# A lower bound from local energies: one B=N bond of aminoborane with the three bonds at B each 16° out of plane

Aminoborane (BH₄N, SMILES BN), with the three bonds at B each 16° out of plane. Bond lengths in Å: B–N 1.38. We keep 4 electrons in 4 atom-centred combinations of RHF/cc-pVDZ orbitals, and freeze the other 12. They are 1 = sp(B→N), 2 = sp(N→B), 3 = p(B), 4 = p(N). Only the Coulomb integrals (pp|qq) and the larger exchange integrals (pq|pq) are kept, and the mean field of the others is included in h. Off-diagonal elements of h that are smaller than 20 millihartree are dropped.

H = Σ h_pq E_pq + ½ Σ (pq|rs) (E_pq E_rs − δ_qr E_ps), where E_pq = a†_p↑ a_q↑ + a†_p↓ a_q↓. It is defined by these rounded integrals, in units of 10 millihartree, with h_pq = h_qp and (pq|rs) = (qp|rs) = (rs|pq). Any others are zero.
h11 = −148, h22 = −255, h33 = −130, h44 = −214, h12 = −52, h13 = −3, h34 = −13
(11|11) = 60, (11|22) = 51, (11|33) = 48, (11|44) = 40, (22|22) = 98, (22|33) = 37, (22|44) = 70, (33|33) = 50, (33|44) = 32, (44|44) = 69
(13|13) = 6, (24|24) = 8

Proved bounds are rounded outwards, and the gaps between them come from the printed numbers. Means, estimates and other approximate numbers below are rounded one at a time, so a list of them can miss its exact total in the last digit, and one that shows as zero may just be small. The bounds and gains that are used to compare choices come from unrounded coefficients, so a proof with rounded ones can differ from them. Choices that are combined are tuned again together, so their gains do not simply add.

The aim is to bound the lowest energy E with two up and two down electrons from below, using only a guess at the sizes of the ground state's amplitudes.

## A trial state

For an upper bound use a Gutzwiller state ψ. Start from the determinant with these molecular orbitals, given as unnormalized combinations of orbitals 1 to 4:
two electrons in each of (29, 50, 1, 0) and (0, 0, 19, 50)
Expand it in occupations of the original orbitals, and multiply each term by g_p for every doubly occupied p, with g = (1, 0.8, 0.75, 0.65).
Let z1 be the number of electrons in orbital 1 minus one, m1 its up electrons minus its down electrons, and so on. Summing exactly over the determinants of ψ gives, after rounding,
⟨z⟩ ≈ (−0.37, 0.37, −0.57, 0.57)
⟨z²⟩ ≈ (0.53, 0.53, 0.60, 0.60)
The off-diagonal elements of h contribute −116.929 to its energy and the rest of H −492.106, both rounded up, so E ≤ −609.03.

## One square for each pair of determinants

Choose any positive number u_I for each determinant I. If H connects I and J by the element t, take the vector v = u_J |I⟩ ± u_I |J⟩, with the sign of t. The nonnegative operator |t| v v†/(u_I u_J) has that same element, and has |t| u_J/u_I and |t| u_I/u_J on its diagonal. Subtracting one of these for every such pair leaves a diagonal operator, with the values
e_I = H_II − Σ_J |H_IJ| u_J/u_I, summed over J ≠ I.
So E is at least the lowest of these local energies, which is Barta's inequality. The off-diagonal elements of H are the h_pq, for an electron that moves between p and q, and the exchange integrals (pq|pq), for two opposite spins that change places or a pair that moves. Measure the local energies from −518, the lowest H_II, and write a determinant by what each orbital holds.

Taking every u = 1 gives Gershgorin's bound.

The lowest local energies are those of these determinants, and of any with the same sum:
|02↑↓⟩: 0 − 2·52 − 2·13 − 3 = −133
|0202⟩: 11 − 2·52 − 2·13 = −119
|↑↓02⟩: 19 − 2·52 − 2·13 − 3 = −114
So E ≥ −518 − 133 = −651. The mean local energy, weighted by u², is about −29.64.
That mean is the energy of u itself when the signs are ignored, so no choice of u can give a bound above it.

## Improving the guess

Raising u for a determinant raises its own local energy and lowers its neighbours'. So u should grow where the local energy is lowest. Take u to be a product of factors g^f, like a Jastrow factor, where each f is a simple function of the occupations. These are the families to try:
- each orbital's charge: z1, z2, z3, z4
- Gutzwiller factors: z1², z2², z3², z4²
- spins across the strong hops: m1 m2
- charges across the strong hops: z1 z2
- both ends of a strong hop charged: z1² z2²
- other pairs of charges: z1 z3, z1 z4, z2 z3, z2 z4
- other coupled spins: m1 m3, m2 m4, m3 m4
A family is promising if it accounts for much of the variation in the local energy. So each round shows the share of its variance, weighted by u², that a least-squares fit gains from the family. But the bound depends only on the lowest local energies, so a family helps only if it tells those determinants from their neighbours. The last column is the lowest local energy with that family added, when all the g are tuned to make it highest (computed, not proved). We take the best by that column, for up to four rounds. After each choice we tune the g with a preference for values near 1, round them, and then adjust them in steps of 0.01 to raise the bound. That preference, as well as the rounding, can leave the bound below the value in the table.

## Round 1

| family | share of the variance | lowest local energy |
| --- | --- | --- |
| each orbital's charge | 57% | −108.9 |
| Gutzwiller factors | 4% | −123.8 |
| spins across the strong hops | 20% | −124.1 |
| charges across the strong hops | 9% | −123.8 |
| both ends of a strong hop charged | 0% | −123.8 |
| other pairs of charges | 27% | −130.6 |
| other coupled spins | 20% | −126.5 |

Take each orbital's charge. Tuning, rounding and adjusting the g gives
u = 0.87^(z1) · 1.18^(z2) · 0.78^(z3) · 1.24^(z4)

The lowest local energies are those of these determinants, and of any with the same sum, where the ratios are shown rounded:
|02↑↓⟩: 0 − 104·0.7373 − 13·1.5897 − 13·0.6290 − 3·1.1154 ≈ −108.87
|↑↓02⟩: 19 − 52·1.3563 − 52·0.7373 − 26·0.6290 − 3·0.8966 ≈ −108.91
|↑↓↓↑⟩: 49 − 52·1.3563 − 52·0.7373 − 13·1.5897 − 14·1.0000 − 13·0.6290 − 3·1.1154 − 3·0.8966 ≈ −108.75
So E ≥ −518 − 108.92 = −626.92. The mean local energy, weighted by u², is about −52.38.

## Round 2

| family | share of the variance | lowest local energy |
| --- | --- | --- |
| Gutzwiller factors | 7% | −106.0 |
| spins across the strong hops | 35% | −106.8 |
| charges across the strong hops | 15% | −107.2 |
| both ends of a strong hop charged | 0% | −107.1 |
| other pairs of charges | 47% | −104.3 |
| other coupled spins | 36% | −107.7 |

Take other pairs of charges. Tuning, rounding and adjusting the g gives
u = 0.86^(z1) · 1.17^(z2) · 0.82^(z3) · 1.22^(z4) · 3.06^(z1 z3) · 1.68^(z1 z4) · 1.77^(z2 z3) · 0.79^(z2 z4)

The lowest local energies are those of these determinants, and of any with the same sum, where the ratios are shown rounded:
|02↑↓⟩: 0 − 104·0.7350 − 13·1.2095 − 13·0.8268 − 3·0.5925 ≈ −104.69
|0202⟩: 11 − 104·0.9042 − 26·0.8268 ≈ −104.53
|↑↓02⟩: 19 − 52·1.1060 − 52·0.9042 − 26·0.6721 − 3·0.5676 ≈ −104.71
So E ≥ −518 − 104.71 = −622.71. The mean local energy, weighted by u², is about −56.56.

## Round 3

| family | share of the variance | lowest local energy |
| --- | --- | --- |
| Gutzwiller factors | 0% | −95.4 |
| spins across the strong hops | 23% | −97.3 |
| charges across the strong hops | 0% | −98.5 |
| both ends of a strong hop charged | 0% | −98.6 |
| other coupled spins | 22% | −100.3 |

Take Gutzwiller factors. Tuning, rounding and adjusting the g gives
u = 0.78^(z1) · 1.28^(z2) · 0.66^(z3) · 1.51^(z4) · 1.68^(z1 z3) · 1.72^(z1 z4) · 1.7^(z2 z3) · 1.44^(z2 z4) · 0.87^(z1²) · 1.02^(z2²) · 0.77^(z3²) · 0.9^(z4²)

The lowest local energies are those of these determinants, and of any with the same sum, where the ratios are shown rounded:
|↑↓02⟩: 19 − 52·1.2048 − 52·0.6536 − 26·0.6307 − 3·0.5558 ≈ −95.70
|↑↓↓↑⟩: 49 − 52·1.4562 − 52·0.5408 − 13·1.5855 − 14·1.0000 − 13·0.3029 − 3·0.4713 − 3·0.3374 ≈ −95.82
|0022⟩: 77 − 6·11.941 − 6·8.666 − 8·6.144 ≈ −95.79
So E ≥ −518 − 95.82 = −613.82. The mean local energy, weighted by u², is about −71.11.

## Round 4

| family | share of the variance | lowest local energy |
| --- | --- | --- |
| spins across the strong hops | 52% | −94.1 |
| charges across the strong hops | 0% | −95.4 |
| both ends of a strong hop charged | 1% | −93.8 |
| other coupled spins | 52% | −93.5 |

Take other coupled spins. Tuning, rounding and adjusting the g gives
u = 0.78^(z1) · 1.33^(z2) · 0.66^(z3) · 1.47^(z4) · 1.57^(z1 z3) · 1.74^(z1 z4) · 1.76^(z2 z3) · 1.56^(z2 z4) · 0.94^(z1²) · 0.94^(z2²) · 1.36^(z3²) · 1.4^(z4²) · 1.01^(m1 m3) · 1.02^(m2 m4) · 0.41^(m3 m4)

The lowest local energies are those of these determinants, and of any with the same sum, where the ratios are shown rounded:
|02↑↓⟩: 0 − 52·0.684 − 52·0.644 − 13·1.391 − 13·0.438 − 3·0.398 ≈ −94.03
|0202⟩: 11 − 104·0.830 − 26·0.719 ≈ −94.01
|↑↓↑↓⟩: 35 − 52·1.4625 − 52·0.5030 − 13·1.6877 − 13·0.3402 ≈ −93.57
So E ≥ −518 − 94.03 = −612.03. The mean local energy, weighted by u², is about −86.84.

## Where the slack is

The bound is about 3.00 below the upper bound. In ψ the squares account for 2.15 of that, and local energies above the lowest for 0.84. Rounding accounts for the remaining 0.01. A perfect u would make all the local energies equal, and give about −610.15 (computed, not proved), which is the lowest energy if every off-diagonal element of H is made negative. The rest of the way to E is the price of ignoring the signs, which can't all be favourable around every loop of moves.

## Result

So −612.03 ≤ E ≤ −609.03 is proved for this Hamiltonian. The window is 3.00 wide (about 30 millihartree). Diagonalizing in floating point gives E ≈ −610.13, which isn't part of the proof.

# The same method for one B=N bond of aminoborane with the three bonds at B each 32° out of plane

Aminoborane (BH₄N, SMILES BN), with the three bonds at B each 32° out of plane. Bond lengths in Å: B–N 1.38. We keep 4 electrons in 4 atom-centred combinations of RHF/cc-pVDZ orbitals, and freeze the other 12. They are 1 = sp(B→N), 2 = sp(N→B), 3 = sp(B), 4 = p(N). Only the Coulomb integrals (pp|qq) and the larger exchange integrals (pq|pq) are kept, and the mean field of the others is included in h. Off-diagonal elements of h that are smaller than 20 millihartree are dropped.

H = Σ h_pq E_pq + ½ Σ (pq|rs) (E_pq E_rs − δ_qr E_ps), where E_pq = a†_p↑ a_q↑ + a†_p↓ a_q↓. It is defined by these rounded integrals, in units of 10 millihartree, with h_pq = h_qp and (pq|rs) = (qp|rs) = (rs|pq). Any others are zero.
h11 = −146, h22 = −252, h33 = −132, h44 = −212, h12 = −53, h13 = −5, h23 = 2, h34 = −14
(11|11) = 61, (11|22) = 51, (11|33) = 49, (11|44) = 39, (22|22) = 99, (22|33) = 37, (22|44) = 70, (33|33) = 52, (33|44) = 31, (44|44) = 69
(13|13) = 5, (24|24) = 8

The aim is to bound the lowest energy E with two up and two down electrons from below, using only a guess at the sizes of the ground state's amplitudes.

## A trial state

For an upper bound use a Gutzwiller state ψ. Start from the determinant with these molecular orbitals, given as unnormalized combinations of orbitals 1 to 4:
two electrons in each of (32, 50, 1, 0) and (1, −1, 17, 50)
Expand it in occupations of the original orbitals, and multiply each term by g_p for every doubly occupied p, with g = (0.9, 0.85, 0.9, 0.55).
Summing exactly over the determinants of ψ gives, after rounding,
⟨z⟩ ≈ (−0.35, 0.35, −0.54, 0.53)
⟨z²⟩ ≈ (0.51, 0.51, 0.58, 0.57)
The off-diagonal elements of h contribute −121.645 to its energy and the rest of H −483.898, both rounded up, so E ≤ −605.54.

## One square for each pair of determinants

The off-diagonal elements of H are the h_pq, for an electron that moves between p and q, and the exchange integrals (pq|pq), for two opposite spins that change places or a pair that moves. Measure the local energies from −512, the lowest H_II, and write a determinant by what each orbital holds.

Taking every u = 1 gives Gershgorin's bound.

The lowest local energies are those of these determinants, and of any with the same sum:
|02↑↓⟩: 0 − 2·53 − 2·14 − 5 − 2 = −141
|0202⟩: 16 − 2·53 − 2·14 − 2·2 = −122
|↑↓02⟩: 20 − 2·53 − 2·14 − 5 − 2 = −121
So E ≥ −512 − 141 = −653. The mean local energy, weighted by u², is about −37.69.

## Improving the guess

Take u to be a product of factors g^f, like a Jastrow factor, where each f is a simple function of the occupations. These are the families to try:
- each orbital's charge: z1, z2, z3, z4
- Gutzwiller factors: z1², z2², z3², z4²
- spins across the strong hops: m1 m2
- charges across the strong hops: z1 z2
- both ends of a strong hop charged: z1² z2²
- other pairs of charges: z1 z3, z1 z4, z2 z3, z2 z4
- other coupled spins: m1 m3, m2 m3, m2 m4, m3 m4
The last column is the lowest local energy with that family added, when all the g are tuned to make it highest (computed, not proved).

## Round 1

| family | share of the variance | lowest local energy |
| --- | --- | --- |
| each orbital's charge | 56% | −116.1 |
| Gutzwiller factors | 5% | −131.4 |
| spins across the strong hops | 20% | −131.8 |
| charges across the strong hops | 9% | −131.1 |
| both ends of a strong hop charged | 0% | −131.1 |
| other pairs of charges | 27% | −136.0 |
| other coupled spins | 20% | −130.6 |

Take each orbital's charge. Tuning, rounding and adjusting the g gives
u = 0.92^(z1) · 1.23^(z2) · 0.8^(z3) · 1.12^(z4)

The lowest local energies are those of these determinants, and of any with the same sum, where the ratios are shown rounded:
|02↑↓⟩: 0 − 106·0.7480 − 14·1.4000 − 14·0.7143 − 5·1.1500 − 2·0.6504 ≈ −115.94
|↑↓02⟩: 20 − 53·1.337 − 53·0.748 − 28·0.714 − 5·0.870 − 2·0.650 ≈ −116.15
|↑↓↓↑⟩: 47 − 53·1.33696 − 53·0.74797 − 14·1.40000 − 13·1.00000 − 14·0.71429 − 5·1.15000 − 5·0.86957 ≈ −116.20
So E ≥ −512 − 116.2 = −628.2. The mean local energy, weighted by u², is about −55.01.

## Round 2

| family | share of the variance | lowest local energy |
| --- | --- | --- |
| Gutzwiller factors | 7% | −112.8 |
| spins across the strong hops | 32% | −114.0 |
| charges across the strong hops | 14% | −114.5 |
| both ends of a strong hop charged | 0% | −114.4 |
| other pairs of charges | 44% | −110.4 |
| other coupled spins | 33% | −111.4 |

Take other pairs of charges. Tuning, rounding and adjusting the g gives
u = 0.85^(z1) · 1.14^(z2) · 0.85^(z3) · 1.23^(z4) · 2.71^(z1 z3) · 1.64^(z1 z4) · 1.65^(z2 z3) · 0.79^(z2 z4)

The lowest local energies are those of these determinants, and of any with the same sum, where the ratios are shown rounded:
|02↑↓⟩: 0 − 106·0.7456 − 14·1.1449 − 14·0.8735 − 5·0.6061 − 2·0.2751 ≈ −110.87
|0202⟩: 16 − 106·0.9424 − 28·0.8735 − 4·0.5746 ≈ −110.65
|↑↓02⟩: 20 − 53·1.0611 − 53·0.9424 − 28·0.6911 − 5·0.6098 − 2·0.9438 ≈ −110.47
So E ≥ −512 − 110.88 = −622.88. The mean local energy, weighted by u², is about −61.93.

## Round 3

| family | share of the variance | lowest local energy |
| --- | --- | --- |
| Gutzwiller factors | 0% | −100.3 |
| spins across the strong hops | 24% | −103.0 |
| charges across the strong hops | 0% | −104.4 |
| both ends of a strong hop charged | 0% | −104.7 |
| other coupled spins | 27% | −103.7 |

Take Gutzwiller factors. Tuning, rounding and adjusting the g gives
u = 0.76^(z1) · 1.23^(z2) · 0.7^(z3) · 1.49^(z4) · 1.55^(z1 z3) · 1.84^(z1 z4) · 1.46^(z2 z3) · 1.41^(z2 z4) · 0.8^(z1²) · 1.11^(z2²) · 0.88^(z3²) · 0.77^(z4²)

The lowest local energies are those of these determinants, and of any with the same sum, where the ratios are shown rounded:
|02↑↓⟩: 0 − 106·0.6958 − 14·1.1734 − 14·0.3913 − 5·0.8180 − 2·0.2911 ≈ −100.33
|↑↓02⟩: 20 − 53·1.1692 − 53·0.6744 − 28·0.6933 − 5·0.4551 − 2·0.5091 ≈ −100.42
|↑↓↓↑⟩: 47 − 53·1.4372 − 53·0.5487 − 14·1.4423 − 13·1.0000 − 14·0.3183 − 5·0.4931 − 5·0.4183 ≈ −100.46
So E ≥ −512 − 100.46 = −612.46. The mean local energy, weighted by u², is about −72.80.

## Round 4

| family | share of the variance | lowest local energy |
| --- | --- | --- |
| spins across the strong hops | 45% | −98.0 |
| charges across the strong hops | 0% | −100.3 |
| both ends of a strong hop charged | 1% | −97.2 |
| other coupled spins | 45% | −97.5 |

Take both ends of a strong hop charged. Tuning, rounding and adjusting the g gives
u = 0.77^(z1) · 1.25^(z2) · 0.68^(z3) · 1.49^(z4) · 1.61^(z1 z3) · 1.89^(z1 z4) · 1.63^(z2 z3) · 1.57^(z2 z4) · 0.42^(z1²) · 0.49^(z2²) · 0.87^(z3²) · 0.77^(z4²) · 4.3^(z1² z2²)

The lowest local energies are those of these determinants, and of any with the same sum, where the ratios are shown rounded:
|↑↓02⟩: 20 − 53·1.1787 − 53·0.6644 − 28·0.6813 − 5·0.2256 − 2·0.1952 ≈ −98.28
|0220⟩: 43 − 28·2.68376 − 106·0.57114 − 10·0.37664 − 8·0.14971 − 5·0.13510 ≈ −98.33
|↑↓↓↑⟩: 47 − 53·1.4366 − 53·0.5451 − 14·1.4679 − 13·1.0000 − 14·0.3057 − 5·0.2570 − 5·0.2004 ≈ −98.15
So E ≥ −512 − 98.33 = −610.33. The mean local energy, weighted by u², is about −82.58.

## Where the slack is

The bound is about 4.79 below the upper bound. In ψ the squares account for 3.76 of that, and local energies above the lowest for 1.03. A perfect u would make all the local energies equal, and give about −607.26 (computed, not proved), which is the lowest energy if every off-diagonal element of H is made negative. The rest of the way to E is the price of ignoring the signs, which can't all be favourable around every loop of moves.

## Result

So −610.33 ≤ E ≤ −605.54 is proved for this Hamiltonian. The window is 4.79 wide (about 48 millihartree). Diagonalizing in floating point gives E ≈ −606.75, which isn't part of the proof.